Torsional levels of bromoacetyl bromide

Let φ be the O–C–C–Br dihedral angle of bromoacetyl bromide (SMILES O=C(Br)CBr). In cm⁻¹, on 2π-periodic functions,

H = −(d/dφ)F(d/dφ) + V, F = 0.519 − 0.114 cos φ + 0.255 cos 2φ − 0.063 cos 3φ + 0.051 cos 4φ,
V = 592 − 335 cos φ + 109 cos 2φ − 308 cos 3φ − 71 cos 4φ + 13 cos 5φ.

V was fitted to MP2/def2-TZVP energies along a relaxed scan (rms error 9 cm⁻¹), and F to the inverse reduced moment of inertia; the rounded numbers define H. Let E₀ < E₁ < … be the levels whose states are even in φ. Bound the ground level E₀ and the spacings above it, and find what they prove about the shape of bromoacetyl bromide. All claims are about this model, not about experiment.

Bounds, including derived ones, the tabulated min U and any figure marked "at least", are rounded outwards (lower ones down, upper ones up). Percentages come from the printed numbers.

Between 0° and 180°, V peaks at 58° (721.2) and 180° (1260.0). The well at 0° has V = 0.000 and V″ = 3482.00, so its harmonic quantum is √(2·0.648000·3482.00) = 67.176 and its harmonic ground level 33.588. The well at 105° has V = 318.451 and V″ = 3128.50, so its harmonic quantum is √(2·0.308478·3128.50) = 43.933 and its harmonic ground level 340.418.

For any S(φ), Barta's inequality with exp S gives E₀ ≥ min U, where U = V − (FS′)′ − FS′². A cosine series S makes U a polynomial in cos φ, whose minimum is checked by Sturm's theorem.

S = 31.9 cos φ gives U ≈ 392.8 − 309.5 cos φ + 254.7 cos 2φ − 295.2 cos 3φ − 36.1 cos 4φ + 1.0 cos 5φ + 13.0 cos 6φ, with the minima 20.7 at 0° and 21.8 at 103°.

S = 33.8 cos φ + 4.15 cos 2φ gives a U with the minima 32.542 at 6° and 32.544 at 96°.

S = 14.294435 cos φ + 17.578 cos 2φ − 3.781 cos 3φ gives a U with the minima 32.77018 at 6°, 32.78263 at 61° and 32.81205 at 143°.

cosines in S | best min U found | distance to the upper bound 32.778724, relative to the zero-point energy 32.8 | time
1 | 20.6 | 37% | 90 ms
2 | 32.54 | 0.73% | 100 ms
3 | 32.7701 | 0.026% | 200 ms
4 | 32.77773 | 0.0030% | 300 ms

Excited levels need another argument. Keep cos mφ for m ≤ M. Within the omitted waves H ≥ 0.306m², and only the first 5 of them couple back, so a finite matrix bounds every level from below. That floor passes E₃ only from m ≈ √(340.5/0.306) = 33.4. The upper ends are Ritz values, and the results after this table use M = 50.

M | E₀ | E₃ | time
10 | [−81, 41] | [58, 431] | 10 ms
20 | [13, 33] | [126, 341] | 20 ms
30 | [32.778720, 32.778725] | [271, 341] | 30 ms
40 | [32.778723, 32.778724] | [303, 341] | 40 ms
50 | [32.778723, 32.778724] | [340.490875, 340.490876] | 50 ms

In this table Barta's bound with 4 cosines is passed at M = 30. The lowest harmonic level, 33.588, is too high by at least 0.80.

With E₁ in [160.7018, 160.7019], the spacing E₁ − E₀ is 127.92 to 127.93. The same truncation works in the other sector, where the bounds are subtracted before rounding. Among sin mφ, the lowest level is 65.051 to 65.052 above E₀. E₀ is about 688.4 below the lowest peak, at 58°.

Which levels belong to the well at 105°? A Ritz vector's residual, over the certified distance to the neighbouring levels, bounds the error in any probability (Davis–Kahan), here by 3×10⁻⁶. The weights from 58° to 180°, with its symmetric images, are:

level | energy | weight
E₀ | [32.778723, 32.778724] | ≤ 0.001
E₁ | [160.7018, 160.7019] | ≤ 0.001
E₂ | [279.7643, 279.7644] | ≤ 0.001
E₃ | [340.490875, 340.490876] | ≥ 0.999

So E₃ is the first of these levels to lie mostly in that range, and it is below the well's rim, 721.2. That conformer of bromoacetyl bromide is 307.71 to 307.72 cm⁻¹ above the ground level. Against the well at 0°, the minima alone would say 318.45, and the harmonic levels 306.83.

Gaps and ratios use the printed bounds unless stated. Intermediate decimals and uncertified values are each rounded from full precision, but the harmonic levels and the differences between wells use the printed ones.